Weighted cluster bounds for the infinite-U Hubbard model on the body-centred cubic lattice at n = 4/5

Spin-½ electrons move on an infinite three-dimensional lattice, and the operators c are projected so that no site is doubly occupied. The bond vectors, in the lattice basis, are (1,0,0), (0,1,0), (0,0,1), (1,1,1). Each site has eight bonds.

  H = −Σ_bonds t T_ij,

with T_ij = Σ_σ (c†_iσ c_jσ + h.c.) and n_i = n_i↑ + n_i↓. Here t = 1. There are n = 4/5 electrons per site, and e is the ground-state energy per site. How well do clusters of 2 to 10 sites bound e from below?

Bounds are rounded outwards (lower ones down, upper ones up), and a tiny safety margin can shift even round values. Unless stated otherwise, gaps and percentages come from the printed numbers.

Single bonds. First write H as a sum of two-site operators h.
  4 per cell: h = −T_12. With N = 0 to 2 electrons the lowest levels are 0, −1 and 0.
A bond holds N = 8/5 on average, and the cheapest mixture has N = 1 and 2, with weights 2/5 and 3/5, so e ≥ 4 × [2/5 × (−1) + 3/5 × (0)] = −1.6000.

Upper bounds come from trial states. Uncorrelated sites, filled at random, have energy 0. A Fermi sea with one fixed spin direction on each site (a net spin of 0.40 per site) gives e ≤ −0.8087. Separate rods holding 7/12 of the bonds, in matrix-product states of bond dimension 50, give e ≤ −0.6115. A gap is the distance from a lower bound to −0.8087, relative to the energy 0.8087 gained over the uncorrelated sites.

Anderson's clusters. Averaging a ground state over the lattice's symmetries keeps its energy and gives equivalent terms equal means. So if a cluster operator h has the same total coefficient, for each type of term, as one cell of H − μ Σ n_i, then e − 0.8μ = ⟨h⟩, which is at least the lowest level λ of h over all sectors of particle number and Sᶻ. Each bound has its own best μ, and a cluster's means refer to a mixture of the lowest states of h with the right density. The table gives the lower bound on e when each total is shared equally, and when the shares are optimized. Sites are named by position, so 100 is the site at (1,0,0).
row | sites | shape | bonds | largest sector | equal weights | optimized | gap | seconds
(a) | 000 001 011 | path | 2 | 6 | −1.6971 | −1.6001 | 98% | <0.1
(b) | 000 001 011 111 | 4-ring | 4 | 12 | −1.6001 | −1.6001 | 98% | <0.1
(c) | 000 001 010 111 | star | 3 | 12 | −1.8476 | −1.6001 | 98% | <0.1
(d) | 000 001 010 011 111 | three 4-rings | 6 | 30 | −1.6330 | −1.6001 | 98% | <0.1
(e) | 000 001 011 101 112 | star | 4 | 30 | −2.0001 | −1.6001 | 98% | <0.1
(f) | 000 001 011 101 111 112 | six 4-rings | 8 | 90 | −1.5056 | −1.4181 | 75% | <0.1
(g) | 000 011 101 110 111 222 | star | 5 | 90 | −1.8231 | −1.4588 | 80% | <0.1
(h) | 000 001 010 011 101 111 112 | eight 4-rings | 10 | 210 | −1.3881 | −1.3399 | 66% | 0.2
(i) | 000 011 101 111 121 211 222 | star | 6 | 210 | −1.6854 | −1.3487 | 67% | 0.2
(j) | 000 001 010 011 100 101 110 111 | twelve 4-rings | 13 | 560 | −1.2907 | −1.2726 | 57% | 0.2
(k) | 000 011 101 110 111 112 121 211 | star | 7 | 560 | −1.5745 | −1.2599 | 56% | 0.7
(l) | 000 001 002 011 012 101 102 111 112 | 15 4-rings | 15 | 1680 | −1.2710 | −1.2149 | 50% | 1
(m) | 000 011 101 110 111 112 121 211 222 | star | 8 | 1680 | −1.4829 | −1.1864 | 47% | 2
(n) | 000 001 002 011 012 101 102 111 112 113 | 18 4-rings | 17 | 4200 | −1.2754 | −1.1824 | 46% | 3
(o) | 000 001 011 101 110 111 112 121 211 222 | six 4-rings, four dangling sites | 12 | 4200 | −1.5742 | −1.1864 | 47% | 8
With equal weights (c), (d), (e), (g), (i), (k), (m), (n) and (o) each lose to some smaller cluster. Optimized, (k) with 8 sites beats every equal-weight row. At equal size, optimized (k) beats (j) and (m) beats (l) despite having fewer bonds.

Number the sites as listed, from 1. Row (f) has bonds 12 15 23 24 26 35 45 56. Its optimized weights, at μ = 2.38, round to
  h = −4(T_12 + T_15 + T_23 + T_24 + T_26 + T_35 + T_45 + T_56)/8 − 0.6(n_1 + n_3 + n_4 + n_6)/4 − 1.78(n_2 + n_5)/2.
With 0, 1, 2, … electrons the lowest levels are about 0.00, −1.98, −3.326, −3.300, −3.304, −3.322, −2.38. The proved minimum gives e ≥ −3.3256 + 2.38 × 0.8 = −1.4216. A separate certificate, not shown, has less rounded coefficients, and its own minimum over all particle numbers gives −1.4181.

Row (m) has bonds 15 25 35 45 56 57 58 59. In its certificate, at μ = 2.84, h is the sum over rows of the coefficient times the average of the operators.
operators | equal share | mean at equal shares (uncertified) | optimized coefficient, rounded
T_ij, total −4:
  T_15 | 1/8 | 0.37 | −0.5
  T_25, T_35, T_45, T_56, T_57, T_58, T_59 | 7/8 | 0.37 | −3.5
n_i, total −2.84:
  n_1 | 1/9 | 0.85 | −0.07
  n_2, n_3, n_4, n_6, n_7, n_8, n_9 | 7/9 | 0.84 | −0.48
  n_5 | 1/9 | 0.50 | −2.29
The levels are about 0.00, −2.98, −3.424, −3.435, −3.444, −3.451, −3.456, −3.458, −3.459, −2.84. The proved minimum gives e ≥ −3.4589 + 2.84 × 0.8 = −1.1869. A separate certificate with less rounded coefficients gives −1.1864. Equal weights let ⟨n_1⟩ exceed ⟨n_5⟩ by 0.35, and the optimum brings both to about 0.80.

Reweighting (m) gains 0.2965, or 44% of its gap at equal weights. By the unrounded bounds of separate runs, reweighting only n_i gives over 99% of that gain and only T_ij gives under 1%.

Result: −1.1824 ≤ e ≤ −0.8087, a gap of 46%. The lower bound comes from row (n), by a separate certificate that is not shown.